Three-index conditions on a few orbitals: performic acid (HOOCHO) with C–O3 at 1.4 Å, (8e, 8o)

The model geometry is planar Cs, with these bond lengths in Å: O1–O2 1.40; C–O2 1.32; C–O3 1.20; O1–H1 0.99; C–H2 1.10. Angles: O1–O2–C 113°, O3–C–O2 125°, H2–C–O2 108°, H1–O1–O2 103°. Dihedrals: O1–O2–C–O3 0°, H1–O1–O2–C 0°. From there C–O3 is set to 1.4 Å, the pieces moving rigidly. H is the Coulomb Hamiltonian of 8 electrons in the 8 natural orbitals of a ¹A′ CASSCF/def2-SVP solution, with 12 inner orbitals (10 a′, 2 a″) kept full. This finite model is defined by its integrals in double precision, and its lower bounds say nothing about the continuum.

Orbitals (Cs labels; main atomic weights):
1 (a′): σ(C–H2); H2 1s 40%, C 2p 31%
2 (a′): σ(C–O3); O3 2p 58%, C 2p 28%
3 (a′): σ(O1–O2); O2 2p 46%, O1 2p 45%
4 (a″): π(C–O3); O3 2p 72%, C 2p 27%
5 (a″): π*(C–O); C 2p 60%, O3 2p 28%
6 (a′): σ*(O1–O2); O1 2p 46%, O2 2p 35%
7 (a′): σ*(C–O3); O3 2p 30%, C 2s 27%, C 2p 24%
8 (a′): σ*(C–H2); H2 1s 52%, C 2p 30%

The determinant Φ with occupations |22220000⟩ lies at −263.2355 hartree. E is H's lowest singlet eigenvalue, in millihartree (mEh) from there, and −E will be called the correlation energy. On which orbitals must T1 and T2′ be imposed to mend the DQG lower bound?

Energy bounds are rounded outwards (lower ones down, upper ones up). The gaps and percentages that follow come from the printed numbers.

⟨H⟩ is linear in the one- and two-electron density matrices (the moments), so its minimum under conditions that every state obeys is a lower bound, here certified in interval arithmetic. The minimizing moments are called the optimum. With annihilators a, occupations n = a†a and their total N, ⟨B†B⟩ ≥ 0 for any linear combination B of monomials aa (D), a†a† (Q) or a†a (G). For aaa (T1) or a†aa (T2), the three-electron terms cancel in ⟨B†B + BB†⟩ ≥ 0. T2′ is ⟨B†B + CC†⟩ ≥ 0, where C is of type a†aa and B adds single annihilators to it. The moments are spin-invariant, and obey the sum rules ⟨X(N − 8)⟩ = ⟨XS_z⟩ = 0 for X = 1 or a†a.

Full CI (924 ¹A′ functions) gives a state Ψ with the leading weights |22220000⟩ 0.908, |22202000⟩ 0.027, |22020200⟩ 0.022, |21211010⟩ 0.016, |20220020⟩ 0.0062, |02220002⟩ 0.0057 and occupations 1.981, 1.961, 1.947, 1.919, 0.081, 0.053, 0.040, 0.018. Ψ proves E ≤ −149.926 and is numerically exact, so a lower bound's gap to that is its own slack. DQG gives E ≥ −158.65 in 0.4 s, a gap of 8.724 mEh, or 5.8% of the correlation energy.

Restricted to k orbitals, T1 and T2′ are matrices with one row for each operator, or k(2k² − k + 1) spin-adapted rows. The DQG optimum, with (uncertified) occupations 1.977, 1.957, 1.945, 1.909, 0.091, 0.055, 0.043, 0.021, violates them by over 10⁻⁵ on 7 of the 28 pairs, 46 of the 56 triples and 70 of the 70 quadruples of orbitals. An eigenvalue is the least value of a condition's mean square over B with coefficients of norm 1. Each line below adds the conditions on one of the most violated sets to DQG, or on all sets of a size at once, as separate matrices.
orbitals | rows | lowest eigenvalue | E ≥ | DQG gap closed
{6,7} | 14 | −0.00099 | −158.65 | 0%
{1,7} | 14 | −0.00073 | −158.65 | 0%
{1,4,8} | 48 | −0.0031 | −158.45 | 2.3%
{1,2,8} | 48 | −0.0030 | −158.48 | 1.9%
{4,6,7} | 48 | −0.0023 | −158.64 | 0.1%
{1,4,5,7} | 116 | −0.0044 | −158.14 | 5.8%
{1,4,5,8} | 116 | −0.0044 | −157.95 | 8.0%
{2,4,5,7} | 116 | −0.0041 | −158.42 | 2.6%
{1,2,7,8} | 116 | −0.0038 | −157.85 | 9.2%
all pairs | 392 | – | −158.61 | 0.5%
all triples | 2688 | – | −158.00 | 7.5%
all quadruples | 8120 | – | −156.16 | 29%

Now grow the best of those quadruples, 1 [σ(C–H2)], 2 [σ(C–O3)], 7 [σ*(C–O3)] and 8 [σ*(C–H2)], by adding each time the orbital that exposes the lowest eigenvalue. The DQG optimum violates T1 on the set. Take B₁ = a₈↑a₇↑a₂↑ and B₂ = a₈↑a₇↑a₁↑ (braces are anticommutators).
rounded mean of | Ψ | DQG
{B₁†, B₁} = n₂↑n₇↑n₈↑ + (1−n₂↑)(1−n₇↑)(1−n₈↑) = 1 − n₂↑ − n₇↑ − n₈↑ + n₂↑n₇↑ + n₂↑n₈↑ + n₇↑n₈↑ | 0.0026 | 0.0008
{B₂†, B₂} = n₁↑n₇↑n₈↑ + (1−n₁↑)(1−n₇↑)(1−n₈↑) | 0.0007 | 0.0004
{B₁†, B₂} = [n₇↑n₈↑ − (1−n₇↑)(1−n₈↑)]a†₂↑a₁↑ = −(1 − n₇↑ − n₈↑)a†₂↑a₁↑ | 0.0004 | 0.0019
In the last column the cross term's size exceeds the Cauchy–Schwarz limit √(0.0008×0.0004) = 0.0006. For B = B₁ − B₂, ⟨B†B + BB†⟩ = 0.0008 + 0.0004 − 2×0.0019 = −0.0026, against 0.0025 in Ψ.
The DQG optimum violates T2′ on the set. Take B₁ = a†₂↓a₈↓a₁↑ and B₂ = a†₁↓a₈↓a₁↑.
rounded mean of | Ψ | DQG
{B₁†, B₁} = n₁↑(1−n₂↓)n₈↓ + (1−n₁↑)n₂↓(1−n₈↓) = n₂↓ − n₁↑n₂↓ + n₁↑n₈↓ − n₂↓n₈↓ | 0.0021 | 0.0009
{B₂†, B₂} = n₁↑(1−n₁↓)n₈↓ + (1−n₁↑)n₁↓(1−n₈↓) | 0.0019 | 0.0003
{B₁†, B₂} = −[n₁↑n₈↓ − (1−n₁↑)(1−n₈↓)]a†₁↓a₂↓ = (1 − n₁↑ − n₈↓)a†₁↓a₂↓ | −0.0009 | −0.0018
In the last column the cross term's size exceeds the Cauchy–Schwarz limit √(0.0009×0.0003) = 0.0005. For B = B₁ + B₂, ⟨B†B + BB†⟩ = 0.0009 + 0.0003 − 2×0.0018 = −0.0024, against 0.0022 in Ψ. With 116 rows on {1,2,7,8} (0.5 s), E ≥ −157.85: 9.2% of the DQG gap is closed.

Adding orbital 3, 4, 5 or 6 would expose an eigenvalue of −0.0046, −0.0041, −0.0028 or −0.0044, so 3 [σ(O1–O2)] is next. The previous optimum violates T1 on the enlarged set. Take B₁ = a₈↑a₇↑a₃↑, B₂ = a₈↑a₇↑a₂↑ and B₃ = a₈↑a₇↑a₁↑.
rounded mean of | Ψ | optimum
{B₁†, B₁} = n₃↑n₇↑n₈↑ + (1−n₃↑)(1−n₇↑)(1−n₈↑) = 1 − n₃↑ − n₇↑ − n₈↑ + n₃↑n₇↑ + n₃↑n₈↑ + n₇↑n₈↑ | 0.0243 | 0.0198
{B₂†, B₂} = n₂↑n₇↑n₈↑ + (1−n₂↑)(1−n₇↑)(1−n₈↑) | 0.0026 | 0.0015
{B₃†, B₃} = n₁↑n₇↑n₈↑ + (1−n₁↑)(1−n₇↑)(1−n₈↑) | 0.0007 | 0.0006
{B₁†, B₂} = [n₇↑n₈↑ − (1−n₇↑)(1−n₈↑)]a†₃↑a₂↑ = −(1 − n₇↑ − n₈↑)a†₃↑a₂↑ | 0.0041 | 0.0051
{B₁†, B₃} = [n₇↑n₈↑ − (1−n₇↑)(1−n₈↑)]a†₃↑a₁↑ = −(1 − n₇↑ − n₈↑)a†₃↑a₁↑ | −0.0013 | −0.0020
{B₂†, B₃} = [n₇↑n₈↑ − (1−n₇↑)(1−n₈↑)]a†₂↑a₁↑ = −(1 − n₇↑ − n₈↑)a†₂↑a₁↑ | 0.0004 | 0.0009
For B = B₁ − 2B₂ + 2B₃, the last column gives ⟨B†B + BB†⟩ = 0.0198 + 4×0.0015 + 4×0.0006 − 4×0.0051 − 4×0.0020 − 8×0.0009 = −0.0074, against 0.0127 in Ψ.
The previous optimum violates T2′ on the enlarged set. Take B₁ = a†₂↓a₇↑a₃↑ and B₂ = a†₃↓a₇↑a₃↑.
rounded mean of | Ψ | optimum
{B₁†, B₁} = (1−n₂↓)n₃↑n₇↑ + n₂↓(1−n₃↑)(1−n₇↑) = n₂↓ − n₂↓n₃↑ − n₂↓n₇↑ + n₃↑n₇↑ | 0.03193 | 0.02915
{B₂†, B₂} = n₃↑(1−n₃↓)n₇↑ + (1−n₃↑)n₃↓(1−n₇↑) | 0.00153 | 0.00078
{B₁†, B₂} = −[n₃↑n₇↑ − (1−n₃↑)(1−n₇↑)]a†₃↓a₂↓ = (1 − n₃↑ − n₇↑)a†₃↓a₂↓ | −0.00558 | −0.00513
In the last column the cross term's size exceeds the Cauchy–Schwarz limit √(0.02915×0.00078) = 0.00477. For B = B₁ + 5B₂, ⟨B†B + BB†⟩ = 0.02915 + 25×0.00078 − 10×0.00513 = −0.00265, against 0.01438 in Ψ. With 230 rows on {1,2,3,7,8} (1 s), E ≥ −156.92: 20% of the DQG gap is closed.

Adding orbital 4, 5 or 6 would expose an eigenvalue of −0.0041, −0.0033 or −0.0062, so 6 [σ*(O1–O2)] is next. The previous optimum violates T1 on the enlarged set. Take B₁ = a₆↑a₃↑a₁↑ and B₂ = a₆↑a₃↑a₂↑.
rounded mean of | Ψ | optimum
{B₁†, B₁} = n₁↑n₃↑n₆↑ + (1−n₁↑)(1−n₃↑)(1−n₆↑) = 1 − n₁↑ − n₃↑ − n₆↑ + n₁↑n₃↑ + n₁↑n₆↑ + n₃↑n₆↑ | 0.0016 | 0.0018
{B₂†, B₂} = n₂↑n₃↑n₆↑ + (1−n₂↑)(1−n₃↑)(1−n₆↑) | 0.0001 | −0.0001
{B₁†, B₂} = [n₃↑n₆↑ − (1−n₃↑)(1−n₆↑)]a†₁↑a₂↑ = −(1 − n₃↑ − n₆↑)a†₁↑a₂↑ | 0.0002 | 0.0012
The last column's −0.0001 for B₂ is already impossible, and the cross term makes it worse. For B = B₁ − 2B₂, ⟨B†B + BB†⟩ = 0.0018 − 4×0.0001 − 4×0.0012 = −0.0034, against 0.0012 in Ψ.
The previous optimum violates T2′ on the enlarged set. Take B₁ = a†₆↓a₆↑a₁↑, B₂ = a†₆↓a₆↑a₂↑ and B₃ = a†₁↓a₂↑a₁↑.
rounded mean of | Ψ | optimum
{B₁†, B₁} = n₁↑n₆↑(1−n₆↓) + (1−n₁↑)(1−n₆↑)n₆↓ = n₆↓ + n₁↑n₆↑ − n₁↑n₆↓ − n₆↑n₆↓ | 0.0015 | 0.0027
{B₂†, B₂} = n₂↑n₆↑(1−n₆↓) + (1−n₂↑)(1−n₆↑)n₆↓ | 0.0010 | 0.0013
{B₃†, B₃} = n₁↑(1−n₁↓)n₂↑ + (1−n₁↑)n₁↓(1−n₂↑) | 0.0012 | 0.0009
{B₁†, B₂} = [n₆↑(1−n₆↓) − (1−n₆↑)n₆↓]a†₁↑a₂↑ = (n₆↑ − n₆↓)a†₁↑a₂↑ | 0.0000 | 0.0016
{B₁†, B₃} = [n₁↑ + (1−n₁↑)]a†₁↓a†₆↑a₆↓a₂↑ = a†₁↓a†₆↑a₆↓a₂↑ | 0.0000 | 0.0016
{B₂†, B₃} = −[n₂↑ + (1−n₂↑)]a†₁↓a†₆↑a₆↓a₁↑ = −a†₁↓a†₆↑a₆↓a₁↑ | 0.0000 | −0.0005
For B = B₁ − B₂ − B₃, the last column gives ⟨B†B + BB†⟩ = 0.0027 + 0.0013 + 0.0009 − 2×0.0016 − 2×0.0016 − 2×0.0005 = −0.0025, against 0.0037 in Ψ. With 402 rows on {1,2,3,6,7,8} (2.1 s), E ≥ −155.58: 35% of the DQG gap is closed.

Adding orbital 4 or 5 would expose an eigenvalue of −0.0043 or −0.0045, so 5 [π*(C–O)] is next. With 644 rows on {1,2,3,5,6,7,8} (3.5 s), E ≥ −154.32: 50% of the DQG gap is closed.

Orbital 4 [π(C–O3)] comes last. With 968 rows on {1,2,3,4,5,6,7,8} (7.3 s), E ≥ −150.507: 93% of the DQG gap is closed, and 0.581 mEh (0.39% of the correlation energy) is left.

Leaving one orbital out loses part of the full gain, from DQG to T1 and T2′ on all orbitals:
orbital | occupation in Ψ | E ≥ | share of the full gain lost
1 [σ(C–H2)] | 1.981 | −155.53 | 62%
2 [σ(C–O3)] | 1.961 | −155.38 | 60%
3 [σ(O1–O2)] | 1.947 | −154.12 | 44%
4 [π(C–O3)] | 1.919 | −154.32 | 47%
5 [π*(C–O)] | 0.081 | −154.34 | 47%
6 [σ*(O1–O2)] | 0.053 | −153.58 | 38%
7 [σ*(C–O3)] | 0.040 | −155.63 | 63%
8 [σ*(C–H2)] | 0.018 | −154.43 | 48%

So 7 of the 8 orbitals, with 67% of the rows, bring 53% of what all 8 gain.